Testing the largest local energy for a sech-type well in two-dimensional hyperbolic space

(a) A particle in two-dimensional hyperbolic space of curvature −1 has H = −∇² + V with V = 6 sech²r − 20 sech⁴r (ħ²/2m = 1), where r is the distance from a fixed point. E₀ is its lowest energy. The ground state has no node, so work among radial states. Here ∇²ψ = ψ″ + ψ′ coth r, with weight sinh r. Put y = sech²r ∈ (0, 1], so that y′ = −2y tanh r, tanh²r = 1 − y and V = 6y − 20y². Let φ > 0 have −φ′/φ = W, where W = (y/2 − 2) tanh r. Prove or refute the claim E₀ ≤ sup Hφ/φ.
(b) As in (a), with V = 6 sech²r − 36 sech⁴r (which becomes 6y − 36y²) and W = (y/2 − 4) tanh r.
(c) As in (a), with V = 6 sech²r − 60 sech⁴r (which becomes 6y − 60y²) and W = (4 + y/2) tanh r.

Bounds are rounded outwards (lower ones down, upper ones up). Gaps and percentages come from the rounded numbers as printed.

(a) The local energy is U = Hφ/φ = V + div W − W², where div W = W′ + W coth r. Here
  div W = −2 − 5y/2 + 3y²/2 and W² = 4 − 6y + 9y²/4 − y³/4
  U = −6 + 19y/2 − 83y²/4 + y³/4
  −39/8 − U = 9/8 − 19y/2 + 83y²/4 − y³/4 = (361/18)(y − 9/38)² + y²(25/36 − y/4) ≥ 0
so sup U ≤ −39/8 = −4.875. That would bound E₀ if φ were a trial state, but it is not normalizable.

The other half of Barta's inequality, E₀ ≥ inf U, holds for any other W too, and needs no decay. With W = (a + by) tanh r, U = a − a² + (a² − 2ab + a − b + 6)y + (2ab − b² + 3b − 20)y² + b²y³, and inf U is largest near a = 2.71 and b = 2.05. For W = (21/8 + 17y/8) tanh r,
  div W = 21/8 + y/2 + 51y²/8 and W² = 441/64 + 273y/64 − 425y²/64 − 289y³/64
  U = −273/64 + 143y/64 − 447y²/64 + 289y³/64
  U + 14/3 = 77/192 + 143y/64 − 447y²/64 + 289y³/64 = (y − 5/6)²(13/24 + 289y/64) + 43/1728 + y/768 ≥ 0
so E₀ ≥ −14/3 > −4.667. That exceeds −39/8, so the claim is false.

Upper bound. The state ψ = (sech r)^a has ⟨yⁿ⁺¹⟩/⟨yⁿ⟩ = (2a + 2n − 1)/(2a + 2n + 1), and kinetic energy 2a²/(2a + 1). So ⟨H⟩ = 2a²/(2a + 1) + 6(2a − 1)/(2a + 1) − 20(2a − 1)/(2a + 3), which has a minimum near a = 4.11, and a = 4 gives E₀ ≤ 32/9 + 14/3 − 140/11 = −446/99 < −4.505.

So −4.667 ≤ E₀ ≤ −4.505, a gap of 3.4% of the binding energy (4.79 below the continuum at 1/4). Numerically (uncertified) E₀ ≈ −4.5361. On the same scale the lower bound misses it by 2.7%, and the upper by 0.65%.

(b) Here
  div W = −4 − 9y/2 + 3y²/2 and W² = 16 − 20y + 17y²/4 − y³/4
  U = −20 + 43y/2 − 155y²/4 + y³/4
  −17 − U = 3 − 43y/2 + 155y²/4 − y³/4 = (y − 1/3)²(2519/672 − y/4) + (7803/224)(y − 125/459)² ≥ 0
so sup U ≤ −17. That would bound E₀ if φ were a trial state, but it is not normalizable.

With W = (a + by) tanh r, U = a − a² + (a² − 2ab + a − b + 6)y + (2ab − b² + 3b − 36)y² + b²y³, and inf U is largest near a = 4.52 and b = 2.57. For W = (9/2 + 21y/8) tanh r,
  div W = 9/2 + 15y/8 + 63y²/8 and W² = 81/4 + 27y/8 − 1071y²/64 − 441y³/64
  U = −63/4 + 9y/2 − 729y²/64 + 441y³/64
  U + 319/20 = 1/5 + 9y/2 − 729y²/64 + 441y³/64 = (y − 5/6)²(3/32 + 441y/64) + (259/1920 − 33y/256) ≥ 0
so E₀ ≥ −319/20 = −15.95. That exceeds −17, so the claim is false.

Upper bound. The state ψ = (sech r)^a has ⟨yⁿ⁺¹⟩/⟨yⁿ⟩ = (2a + 2n − 1)/(2a + 2n + 1), and kinetic energy 2a²/(2a + 1). So ⟨H⟩ = 2a²/(2a + 1) + 6(2a − 1)/(2a + 1) − 36(2a − 1)/(2a + 3), which has a minimum near a = 6.53, and a = 7 gives E₀ ≤ 98/15 + 26/5 − 468/17 = −4028/255 < −15.796.

So −15.950 ≤ E₀ ≤ −15.796, a gap of 1.1% of the zero-point energy (14.2). Numerically (uncertified) E₀ ≈ −15.8384. On the same scale the lower bound misses it by 0.79%, and the upper by 0.30%.

(c) Here
  div W = 4 + 7y/2 + 3y²/2 and W² = 16 − 12y − 15y²/4 − y³/4
  U = −12 + 43y/2 − 219y²/4 + y³/4
  −79/8 − U = 17/8 − 43y/2 + 219y²/4 − y³/4 = (1849/34)(y − 17/86)² + y²(25/68 − y/4) ≥ 0
so sup U ≤ −79/8 = −9.875. As W → 4 as r → ∞, φ is normalizable and its energy is an average of U, and the claim is true.

With W = (a + by) tanh r, U = a − a² + (a² − 2ab + a − b + 6)y + (2ab − b² + 3b − 60)y² + b²y³, and inf U is largest near a = 6.42 and b = 3.25. For W = (77/12 + 13y/4) tanh r,
  div W = 77/12 + 19y/6 + 39y²/4 and W² = 5929/144 + 77y/144 − 1495y²/48 − 169y³/16
  U = −5005/144 + 1243y/144 − 917y²/48 + 169y³/16
  U + 1043/30 = 7/720 + 1243y/144 − 917y²/48 + 169y³/16 = (169/16)y(y − 917/1014)² + (7/720 − 69y/10816) ≥ 0
so E₀ ≥ −1043/30 > −34.767.

Upper bound. The state ψ = (sech r)^a has ⟨yⁿ⁺¹⟩/⟨yⁿ⟩ = (2a + 2n − 1)/(2a + 2n + 1), and kinetic energy 2a²/(2a + 1). So ⟨H⟩ = 2a²/(2a + 1) + 6(2a − 1)/(2a + 1) − 60(2a − 1)/(2a + 3), which has a minimum near a = 9.13, and a = 9 gives E₀ ≤ 162/19 + 102/19 − 340/7 = −4612/133 < −34.676.

So −34.767 ≤ E₀ ≤ −34.676, a gap of 0.47% of the zero-point energy (19.3). Numerically (uncertified) E₀ ≈ −34.6903. On the same scale the lower bound misses it by 0.40%, and the upper bounds −9.875 and −34.676 by 129% and 0.074%.